Temple and Schur bounds for Cr₅ as a 5-site fragment of the face-centred cubic lattice

All 5 sites are Cr³⁺ (s = 3/2). H = Σ J Sᵢ·Sⱼ over 5 bonds (model values, cm⁻¹):
J = 12 on 1–4, 3–4
J = 4 on 1–3, 2–4, 4–5
Bound E(S), the lowest energy of total spin S, and find the ground state's spin.

Bounds are rounded outwards (lower ones down, upper ones up), and the terms of Schur's sum are rounded up. Errors and differences come from the printed numbers.

With S(…) summing spins, H is H₀ = 4 S₁·S₃ + 12 S(1,3)·S₄ plus V = 4 S₂·S₄ + 4 S₄·S₅. If S(1,3), S(1,3,4) and S(1,3,4,5) have spins a, b and c, H₀ has Kambe's levels ε = −4 a(a+1) + 6 b(b+1) − 37.5. Piece by piece,
  4 S₄·S(2,5) ≥ −4×(3/2)×(3 + 1) = −24
So V ≥ −24.

By Weyl, a sector's nth level is at least its nth ε − 24; ρ is this bound for n = 2. Its first Kambe state has ⟨H⟩ = η ≥ E, where each bond of V adds J × projection factors × the dot product of the groups it joins. V's squared elements w to other states follow from 6j symbols, and only nonzero ones are listed. Temple gives E ≥ η − Σw/(ρ − η) if η < ρ. The Schur complement gives E ≥ L if L < ρ and Σ w/(ε − 24 − L) ≤ η − L.

S = 9/2, 20 multiplets: (a, b, c) = (3, 3/2, 3) at ε = −63, (2, 3/2, 3) at −39, (3, 5/2, 3) at −33, (3, 5/2, 4) at −33, …
  η = −63 + 4×(−3/10)×(9/2) + 4×(−3/5)×(9/4) = −73.8, and ρ = −63.
  To (3, 5/2, 3) at −33: w = (3×4 + 8×4)²×3/50 = 116.16
  To (3, 5/2, 4) at −33: w = 4²×33/10 = 52.8
  Temple: E ≥ −73.8 − 168.96/10.8 ≥ −89.45, worse than Weyl's −87.
  Schur: L = −80.88 works, as 116.16/23.88 + 52.8/23.88 ≤ 4.865 + 2.212 = 7.077 ≤ 7.08.

S = 7/2, 30 multiplets: (a, b, c) = (3, 3/2, 2) at ε = −63, (3, 3/2, 3) at −63, (2, 1/2, 2) at −57, (1, 1/2, 2) at −41, …
  η = −63 + 4×(−3/10)×3 + 4×(−3/5)×(−3/4) = −64.8. The lowest ε is degenerate, so Weyl's E ≥ −87 stands.

S = 5/2, 36 multiplets: (a, b, c) = (3, 3/2, 1) at ε = −63, (3, 3/2, 2) at −63, (3, 3/2, 3) at −63, (2, 1/2, 1) at −57, …
  η = −63 + 4×(−3/10)×(3/2) + 4×(−3/5)×(−11/4) = −58.2. The lowest ε is degenerate, so Weyl's E ≥ −87 stands.

S = 3/2, 34 multiplets: (a, b, c) = (3, 3/2, 0) at ε = −63, (3, 3/2, 1) at −63, (3, 3/2, 2) at −63, (3, 3/2, 3) at −63, …
  η = −63 + 0 + 4×(−3/5)×(−15/4) = −54. The lowest ε is degenerate, so Weyl's E ≥ −87 stands.

Diagonalization certifies −77.7474 ≤ E(9/2) ≤ −77.7473. Errors from that upper end, relative to η − E ≈ −73.8 + 77.7473 = 3.9473, with Schur and Ritz keeping the lowest Kambe states exactly:
  Weyl: ≥ −87 (234%)
  Temple: ≥ −89.45 (296%)
  1 to 2 states: ≥ −80.88 (79%), ≤ −73.8 (100%)
  4 to 10 states: ≥ −77.812 (1.6%), ≤ −77.57 (4.5%)
  16 states: ≥ −77.7477 (0.010%), ≤ −77.7456 (0.043%)
Second-order perturbation theory, −73.8 − 116.16/30 − 52.8/30 ≈ −79.43, is too low by 43% of η − E.

For other spins Weyl gives E(1/2) ≥ −87 from (3, 3/2, 1), E(11/2) ≥ −57 from (3, 5/2, 4), E(13/2) ≥ −15 from (3, 7/2, 5), and no less for the rest. That leaves S = 1/2, 3/2, 5/2, 7/2 and 9/2 open. With every sector diagonalized, E(9/2) ≤ −77.7473 and any other spin has E ≥ −72.595, so 9/2 is lowest, by at least 5.1523 cm⁻¹.